Ising model on the centred square lattice: how to share the energy among clusters

The infinite centred square lattice consists of the integer points (x, y), of type A where x + y is even and B where it is odd, with metric R² = x² + y². Each site has a spin σ = ±1, and H = Σ J σᵢσⱼ, counting each pair once, with couplings labelled by symmetry class.

class | R² | example | pairs per site
1 | 1 | (0,0) to (1,0), A–B | 2
2 | 2 | (0,0) to (1,1), A–A | 1
2′ | 2 | (1,0) to (0,1), B–B | 1
3 | 4 | (0,0) to (2,0), A–A | 1

Bound the ground-state energy per site, E₀, for (J₁, J₂, J₂′, J₃) = (5, 2, −4, 5), (4, 2, −4, 3) and (5, 4, 1, 2).

With spatial averages C = ⟨σᵢσⱼ⟩, the energy per site is E = 2J₁C₁ + J₂C₂ + J₂′C₂′ + J₃C₃. If a cluster's energy ε averages to E over its symmetry images, then E₀ ≥ min ε. Equal shares divide each coefficient by the number of such terms in the cluster. Optimized shares, from a linear program, move weight between terms that are congruent under the lattice's symmetries. Consistent marginals also allow differences of congruent products that are not in H, which average to zero too. Every bound is checked exactly on all states. The clusters need not be nested, and a site's letter also stands for its value.

sites | cluster | terms in C₁, C₂, C₂′, C₃ | states up to symmetry
9 | a (0,0), b (1,0), c (2,0), d (0,1), e (1,1), f (2,1), g (0,2), k (1,2), l (2,2) | 12, 4, 4, 4 | 102
10 | a (1,−1), b (2,−1), c (0,0), d (1,0), e (2,0), f (−1,1), g (0,1), k (1,1), l (−1,2), m (0,2) | 12, 7, 3, 4 | 312
13 | a (1,−1), b (0,0), c (1,0), d (2,0), e (−1,1), f (0,1), g (1,1), k (2,1), l (3,1), m (0,2), o (1,2), p (2,2), r (1,3) | 16, 12, 4, 8 | 1236

For (5, 2, −4, 5), take σ = −1 only where x − y ≡ 0 mod 4 (4-site cell). Its moments (C₁, C₂, C₂′, C₃) are (0, 0, 1, −1), so E₀ ≤ −9. The table gives a lowest state of each cluster under equal shares, and its lower bounds. Gaps, in brackets, are relative to the ordering energy (a uniformly random configuration’s energy minus this one’s), 9. Consistent marginals gain nothing over optimized shares on these clusters.

sites | lowest state | equal | optimized
9 | ++−+−+−++ | −37/3 (37%) | −29/3 (7.4%)
10 | +−−−++−−−+ | −265/21 (40%) | −9
13 | +−+−++−++−+−+ | −29/3 (7.4%) | −9

So E₀ = −9. On 9 sites equal shares pick ++−+−+−++, which, averaged over the cluster's symmetries, gives ⟨be⟩ = −1 but ⟨ab⟩ = 0, although these are congruent.

For (4, 2, −4, 3), take σ = +1 only at (0,0), (1,1), (1,3), with periods (2,2), (2,−2) (8-site 2×2 cell). Its moments are (−1/2, 0, 1, 0), so E₀ ≤ −8. Gaps, in brackets, are relative to the ordering energy, 8. Consistent marginals gain nothing over optimized shares on these clusters.

sites | lowest state | equal | optimized
9 | ++−+−+−++ | −29/3 (21%) | −25/3 (4.2%)
10 | +−−−++−−−+ | −209/21 (24%) | −8
13 | +−+−++−++−+−+ | −26/3 (8.3%) | −8

So E₀ = −8.

For (5, 4, 1, 2), take σ = −1 only where 2x + y ≡ 0, 1 mod 4 (8-site cell). Its moments are (−1/2, 0, 0, 0), so E₀ ≤ −5. Gaps, in brackets, are relative to the ordering energy, 5. Consistent marginals gain nothing over optimized shares on these clusters.

sites | lowest state | equal | optimized
9 | ++−−−++−+ | −16/3 (6.7%) | −5
10 | +−−++++−−+ | −131/21 (25%) | −5
13 | +−+−++−++−+−+ | −16/3 (6.7%) | −5

So E₀ = −5.

The linear programs for the two largest clusters took 0.1 s on 10 sites and 0.4 s on 13 sites.